Two electrons and a fixed charge of −0.5 in a trap: a lower bound from the local energy, built term by term

Electrons 1 and 2 move around a fixed centre of charge −0.5. Their distances from it are a and b, and from each other u, and ∇ acts on the coordinates of both. A harmonic trap of frequency 0.08 pulls both towards the centre. E is the ground-state energy. In atomic units
  H = −∇²/2 + V, with V = 1/(2a) + 1/(2b) + 1/u + 2a²/625 + 2b²/625.
A large variational calculation gives E ≈ 0.636223 (computed). The task is to prove a lower bound without a basis set.

Use Hylleraas's coordinates s = a + b, t = a − b and u. Let p = ab, and let c = (a² + b² − u²)/(2ab) be the cosine of the angle at the centre. So V = 1/u + s/(2p) + s²/625 + t²/625, and the configurations are |t| ≤ u ≤ s. The lowest state is unique and has no nodes, so it is a function of s, t and u that is even in t. With Δ = ∇²,
  |∇s|² = 2, |∇t|² = 2, |∇u|² = 2, ∇s·∇t = 0, ∇s·∇u = s(1 − c)/u, ∇t·∇u = t(1 + c)/u, Δs = 2s/p, Δt = −2t/p, Δu = 4/u.

The local energy of φ = exp(−S) is
  W = Hφ/φ = V + ΔS/2 − |∇S|²/2.
For any state ψ of this form, integration by parts gives ⟨ψ|H − W|ψ⟩ = ∫|∇ψ − ψ∇φ/φ|²/2 ≥ 0, so E ≥ inf W (Barta's inequality). Here S must be finite inside the region. It may have cusps, but no kink across a surface, which would add a delta function to W. W is concave in the coefficients of S, so optimizing them is a convex problem with one constraint for each configuration, and only a few constraints are active. Adding a multiple of f to S changes W at the rate Δf/2 − ∇S·∇f. It can raise the best bound by at most its coefficient times the sum of these rates, weighted by the active constraints' Lagrange multipliers. Limits are for ε → 0⁺. Where W diverges, the constraint is that its leading coefficient is not negative, and the rates are those of that coefficient. The rates use the printed coefficients. Multipliers and optimized values are only computed. The multipliers add up to 1, apart from those where W diverges, and negligible ones are left out. “Proved” means that W ≥ the bound, with its denominators cleared, was verified rigorously for all configurations by Bernstein subdivision. Proved bounds are rounded down, and the gaps and their percentages come from the bounds and E as printed.

Start with S = αs + βu + γ(a² + b²), for which
  W = (2β + 1)/u + 6γ − β² + (2α + 1)s/(2p) + s²/625 + t²/625 − (α + γa + γb)² − (γa − γb)² − βs(1 − c)(α + γa + γb)/u − βt(1 + c)(γa − γb)/u.
With γ = 0.04, β = −0.15 and α = −0.12, E ≥ 0.603 is proved, which leaves a gap of 0.033 to the computed E.
At the optimum, the active constraints are:
  (1) s = 10.84, t = 0, u = 9.08 (114° apart as seen from the centre): multiplier 1
  (2) s = 1/ε, t = 0, u = 1/ε (both far away, in line on opposite sides of the centre): ε²W → 1/625 − γ², multiplier 25
Constraint (1) lies on t = 0, where
  W = −β²(s² − u²)/s² + 2(2α + 1)/s + (2β + 1)/u + 6γ + s²/625 − (α + βu/s + γs)².

Each new term comes from a scan of simple ones, with constants sized from the variational wave function. Every candidate in turn is added, with all the coefficients roughly optimized, and one is picked by how much of the gap it closes, with a penalty for a long Δf. The other candidates shown are sampled afterwards, favouring those that gain, but leaving out any that beat it or nearly tie. Pairs of the candidates shown are tried too, though some may be skipped. A pair is kept only if it looks clearly better than those tried that include the term picked and have no tiny coefficient. The search also tries dropping a term that it added earlier, or changing any constant in it. These tries are reported only when they are adopted.

Round 1. About 100 candidates are tried for a term δf, including these:
  f = ln(10 + s + u), Δf = 4/(u(10 + s + u)) + 2s/(p(10 + s + u)) − 4/(10 + s + u)² − 2s(1 − c)/(u(10 + s + u)²).
  f = st²/(s² + t²), Δf = 4s(s⁴ − 10s²t² + 5t⁴)/((s² + t²)²(s² − t²)).
  f = t²/(10 + s)³, Δf = 4/(10 + s)³ − 4t²/(p(10 + s)³) − 6st²/(p(10 + s)⁴) + 24t²/(10 + s)⁵.
  f = ln(5 + a) + ln(5 + b), Δf = 2/(a(5 + a)) − 1/(5 + a)² + 2/(b(5 + b)) − 1/(5 + b)².
With all the coefficients optimized again:
  f | rates at (1), (2) | weighted sum | best δ | bound
  ln(10 + s + u) | −0.0045, 0 | −0.0045 | −4.1 | 0.6197
  st²/(s² + t²) | 0.18, 0 | 0.18 | 0.060 | 0.6129
  t²/(10 + s)³ | 0.00022, 0 | 0.00022 | 54 | 0.6147
  ln(5 + a) + ln(5 + b) | −0.0099, 0 | −0.0099 | −3.5 | 0.6204
Some of their pairs, including the one that looked best, as δf + ηg:
  f | g | best δ, η | bound
  ln(10 + s + u) | st²/(s² + t²) | −4.3, 0.058 | 0.629
  st²/(s² + t²) | t²/(10 + s)³ | 0.015, 43 | 0.615
  ln(10 + s + u) | t²/(10 + s)³ | −4.2, 47 | 0.630
  ln(10 + s + u) | ln(5 + a) + ln(5 + b) | −1.3, −3.1 | 0.622
Keep ln(10 + s + u) and t²/(10 + s)³, so that S = αs + βu + γ(a² + b²) + δ ln(10 + s + u) + ηt²/(10 + s)³.
With η = 46, δ = −4.2, γ = 0.04, β = −0.016 and α = −0.0017, E ≥ 0.6297 is proved, which leaves a gap of 0.0065.
At the optimum, the active constraints are:
  (1) s = 13.32, t = 0, u = 10.4 (103° apart as seen from the centre): multiplier 0.75
  (2) s = 7, t = 2.82, u = 7 (in line on opposite sides of the centre): multiplier 0.25
  (3) s = 1/ε, t = 0, u = 1/ε (both far away, in line on opposite sides of the centre): ε²W → 1/625 − γ², multiplier 2.3

Round 2. About 90 candidates are tried for a term ζf, including these:
  f = ln(50 + s² + t²), Δf = 16(75 + s² + t²)/(50 + s² + t²)².
  f = t², Δf = 4 − 4t²/p.
  f = u/(10 + s)², Δf = 4/(u(10 + s)²) − 4s(1 − c)/(u(10 + s)³) − 4su/(p(10 + s)³) + 12u/(10 + s)⁴.
  f = su²/(50 + s² + t²).
  f = t²/(500 + s²), Δf = 4/(500 + s²) − 4t²/(p(500 + s²)) − 4t²/(500 + s²)² − 4s²t²/(p(500 + s²)²) + 16s²t²/(500 + s²)³.
  f = t²/u, Δf = −4t²(1 + c)/u³ + 4/u − 4t²/(up).
With all the coefficients optimized again:
  f | rates at (1), (2), (3) | weighted sum | best ζ | bound
  ln(50 + s² + t²) | −0.030, 0.10, 0 | 0.0025 | 0.17 | 0.6302
  t² | 2, −1.4, 0 | 1.2 | no gain (meaning under about 1% of what is left to gain)
  u/(10 + s)² | 0.00015, −0.0011, 0 | −0.00016 | −9.3 | 0.6310
  su²/(50 + s² + t²) | −0.13, 0.62, 0 | 0.058 | 0.028 | 0.6307
  t²/(500 + s²) | 0.0030, −0.0029, 0 | 0.0015 | 1.3 | 0.6314
  t²/u | 0.19, −0.24, 0 | 0.083 | 0.031 | 0.6319
Keep t²/u, so that S = αs + βu + γ(a² + b²) + δ ln(10 + s + u) + ηt²/(10 + s)³ + ζt²/u.
With ζ = 0.03, η = 30, δ = −4.5, γ = 0.039, β = −0.01 and α = 0.022, E ≥ 0.6317 is proved, which leaves a gap of 0.0045.
At the optimum, the active constraints are:
  (1) s = 12.44, t = 2.92, u = 10.01 (105° apart as seen from the centre): multiplier 0.9
  (2) s = 5.2, t = 1.9, u = 5.2 (in line on opposite sides of the centre): multiplier 0.1

Round 3. About 90 candidates are tried for a term κf, including these:
  f = ln(100 + u²), Δf = 12/(100 + u²) − 8u²/(100 + u²)².
  f = u²/(30 + s)³, Δf = 12/(30 + s)³ − 12s(1 − c)/(30 + s)⁴ − 6su²/(p(30 + s)⁴) + 24u²/(30 + s)⁵.
  f = u²/(30 + u), Δf = 12/(30 + u) − 12u/(30 + u)² + 4u²/(30 + u)³.
  f = ln(300 + u²), Δf = 12/(300 + u²) − 8u²/(300 + u²)².
  f = u², Δf = 12.
  f = u²/s, Δf = 4(2 + c)/s + 4u²/s³ − 2u²/(sp).
One more from the sample is left out, because its weighted sum of rates is unreliable.
With all the coefficients optimized again:
  f | rates at (1), (2) | weighted sum | best κ | bound
  ln(100 + u²) | −0.0099, 0.079 | −0.0010 | −0.26 | 0.6320
  u²/(30 + s)³ | −0.0000056, 0.00014 | 0.0000090 | 73 | 0.6325
  u²/(30 + u) | −0.015, 0.28 | 0.015 | 0.079 | 0.6329
  ln(300 + u²) | −0.0025, 0.032 | 0.00095 | 1.4 | 0.6332
  u² | 0.014, 11 | 1.1 | 0.00060 | 0.6325
  u²/s | 0.0040, 0.35 | 0.039 | 0.0092 | 0.6321
Keep ln(300 + u²), so that S = αs + βu + γ(a² + b²) + δ ln(10 + s + u) + ηt²/(10 + s)³ + ζt²/u + κ ln(300 + u²).
With κ = 1.4, ζ = 0.02, η = 40, δ = −3.6, γ = 0.0397, β = −0.119 and α = −0.0074, E ≥ 0.6331 is proved, which leaves a gap of 0.0031.
At the optimum, the active constraints are:
  (1) s = 13.1, t = 3.5, u = 11.1 (113° apart as seen from the centre): multiplier 0.71
  (2) s = 8.1, t = 0, u = 5.7 (89° apart as seen from the centre): multiplier 0.21
  (3) s = 8.3, t = 3.8, u = 8.3 (in line on opposite sides of the centre): multiplier 0.08
  (4) s = ε + ε², t = ε², u = ε² (both at the centre, in line on the same side of the centre): ε²W → 2β + δ/5 − 2ζ + 1, multiplier 0.0031

Round 4. About 80 candidates are tried for a term νf, including these:
  f = s², Δf = 4 + 4s²/p.
  f = ln(50 + s² + t²).
  f = u³/(10 + s)², Δf = 24u/(10 + s)² − 12su(1 − c)/(10 + s)³ − 4su³/(p(10 + s)³) + 12u³/(10 + s)⁴.
  f = st²/(s² + t²).
  f = u²/s.
  f = u³/s², Δf = 12u(1 + c)/s² + 12u³/s⁴ − 4u³/(s²p).
  f = t²/(20 + t²), Δf = 4/(20 + t²) − 4t²/(p(20 + t²)) − 20t²/(20 + t²)² + 4t⁴/(p(20 + t²)²) + 16t⁴/(20 + t²)³.
With all the coefficients optimized again:
  f | rates at (1), (2), (3), (4) | weighted sum | best ν | bound
  s² | −3.9, 9.8, 13, 0 | 0.33 | 0.00061 | 0.6334
  ln(50 + s² + t²) | −0.0337, 0.0823, 0.0523, 0 | −0.0025 | −0.67 | 0.6340
  u³/(10 + s)² | −0.040, 0.21, 0.10, 0 | 0.024 | 0.018 | 0.6335
  st²/(s² + t²) | −0.072, 0.25, −0.46, 0 | −0.035 | −0.015 | 0.6336
  u²/s | −0.14, 0.68, −0.079, 0 | 0.037 | 0.0052 | 0.6333
  u³/s² | −0.050, 0.77, −0.45, 0 | 0.090 | 0.0030 | 0.6334
  t²/(20 + t²) | −0.075, 0.1, −0.11, 0 | −0.041 | −0.0050 | 0.6333
Keep ln(50 + s² + t²), so that S = αs + βu + γ(a² + b²) + δ ln(10 + s + u) + ηt²/(10 + s)³ + ζt²/u + κ ln(300 + u²) + ν ln(50 + s² + t²).
With ν = −0.7, κ = 2.7, ζ = 0.045, η = 60, δ = −2.2, γ = 0.03847, β = −0.2266 and α = 0.0487, E ≥ 0.6339 is proved, which leaves a gap of 0.0023.

So far, S = 0.0487s − 0.2266u + 0.03847(a² + b²) − 2.2 ln(10 + s + u) + 60t²/(10 + s)³ + 0.045t²/u + 2.7 ln(300 + u²) − 0.7 ln(50 + s² + t²)
gives E ≥ 0.6339. The gap is 7.0% of the first one. Optimized, all the terms give 0.6340, and leaving out one that was added earlier would give:
  without ln(10 + s + u): 0.6289
  without t²/(10 + s)³: 0.6312
  without t²/u: 0.6321
  without ln(300 + u²): 0.6322

The search went further. Those steps are left out, as each gained little or was not proved, but they did lead to a better bound. The best one proved is E ≥ 0.63418, which leaves a gap of 0.0020, and comes from
  S = 0.0436s − 0.2549u + 0.0384(a² + b²) − 1.8 ln(10 + s + u) + 36t²/(10 + s)³ + 0.043t²/u + 3 ln(300 + u²) − 0.45 ln(50 + s² + t²) − 0.3(ln(2 + a) + ln(2 + b)).